Two electrons in an elliptic quantum dot in a magnetic field

Two electrons in a trap with frequencies 1 and 2.5, and a magnetic field of cyclotron frequency 0.5, have the relative Hamiltonian H = p² + ¼[1.0625x² + 6.3125y²] − 0.25L + λ/r on ℝ², in oscillator units, with λ = 9 and L the angular momentum. E₁ ≤ E₂ ≤ … are its triplet levels that are odd under inversion.

Bounds, including ρ, are rounded outwards (lower ones down, upper ones up), and the starting bound on E₁₀ is lowered by a further 0.001. Gaps come from the printed numbers.

At λ = 0 the modes have frequencies ½[√(3.5² + 0.5²) ∓ √(1.5² + 0.5²)], so the levels 0.9771975(i + ½) + 2.5583364(j + ½), with i + j odd, begin with 2.7450 at (1, 0), 4.3261 at (0, 1), 4.6994 at (3, 0), 6.2805 at (2, 1), 6.6538 at (5, 0), 7.8616 at (1, 2), 8.2349 at (4, 1), 8.6081 at (7, 0), 9.4428 at (0, 3) and 9.8160 at (3, 2). The tangent 9/r ≥ 13.5/2.78 − 4.5r²/2.78³ takes 0.8378 off each squared trap frequency, leaving modes 0.3935 and 2.3811. So E₁ ≥ 6.636 from 4.8561 + 1.5 × 0.3935 + 0.5 × 2.3811 and E₂ ≥ 7.423 from 4.8561 + 3.5 × 0.3935 + 0.5 × 2.3811.

Trial functions are rᵏ exp(ilθ) exp(−0.4r²), with θ the angle from the x axis and |l| ≤ k ≤ D. H sends rᵏ to (l² − k²)rᵏ⁻² + λrᵏ⁻¹ + (1.6k + 1.6 − 0.25l)rᵏ + (0.938125 − 1.3125 cos²θ)rᵏ⁺², and between l = −1, 1 and 3, cos²θ has diagonal 1/2, 1/2, 1/2 and couplings 1/4 and 1/4.

Levels rise with λ, and if Eₙ₊₁ ≥ ρ, a state with mean η < ρ and variance σ² proves Eₙ ≥ η − σ²/(ρ − η). So start from E₁₀ ≥ 9.815, and raise λ while the Ritz value of E₉ (D = 28) stays under that.
λ | Ritz values just below η | η − σ²/(ρ − η) | from here on
0.5 | 6.89, 8.13, 8.46, 8.82 | 9.7833 − (2.4×10⁻⁹)/(9.815 − 9.7833) | E₉ ≥ 9.783
2.5 | 7.61, 7.81, 9.15, 9.32 | 9.6706 − (4.0×10⁻⁶)/(9.783 − 9.6706) | E₈ ≥ 9.67
3 | 6.58, 7.87, 8.04, 9.39 | 9.53502 − (1.98×10⁻⁸)/(9.67 − 9.53502) | E₇ ≥ 9.535
3.25 | 6.38, 6.74, 8.01, 8.15 | 9.5083 − (1.2×10⁻⁷)/(9.535 − 9.5083) | E₆ ≥ 9.508
6 | 5.97, 7.62, 8.22, 9.31 | 9.4445 − (5.0×10⁻⁹)/(9.508 − 9.4445) | E₅ ≥ 9.444
6.25 | 6.08, 7.72, 8.34 | 9.4162 − (5.9×10⁻⁷)/(9.444 − 9.4162) | E₄ ≥ 9.416
8.5 | 6.99, 8.63 | 9.3102 − (2.4×10⁻⁹)/(9.416 − 9.3102) | E₃ ≥ 9.31

At λ = 9, take ρ = 9.31. On the lowest two Ritz vectors, each negative eigenvalue μ of H − ρ against (H − ρ)² gives one of Lehmann's lower bounds ρ + 1/μ, from E₂ down. E₁'s gap is relative to its Coulomb shift 4.44.
D | functions | E₂ | E₁ | σ² for E₁ | gap | time
4 | 12 | [6.68, 10.17] | ≤ 7.561 | 1.6 | – | 10 ms
6 | 24 | [7.22, 9.37] | ≤ 7.276 | 0.56 | – | 10 ms
8 | 40 | [7.26, 9.00] | [5.47, 7.21] | 0.16 | 39% | 30 ms
12 | 84 | [8.58, 8.84] | [7.1825, 7.1863] | 0.0067 | 0.086% | 40 ms
16 | 144 | [8.811, 8.823] | [7.185687, 7.185764] | 0.00016 | 0.0017% | 80 ms
24 | 312 | [8.8223722, 8.8223783] | [7.185755698, 7.185755716] | 3.6×10⁻⁸ | 4.1×10⁻⁷% | 0.22 s
For E₁ alone, ρ = 7.423 would have served too. E₁'s trial state has weights 0.0007, 0.0072, 0.0551, 0.2514, 0.4079, 0.2077, 0.0568, 0.0111, 0.0018, 0.0002 in l = −7, −5, −3, −1, 1, 3, 5, 7, 9, 11, and under 0.0001 in each other l.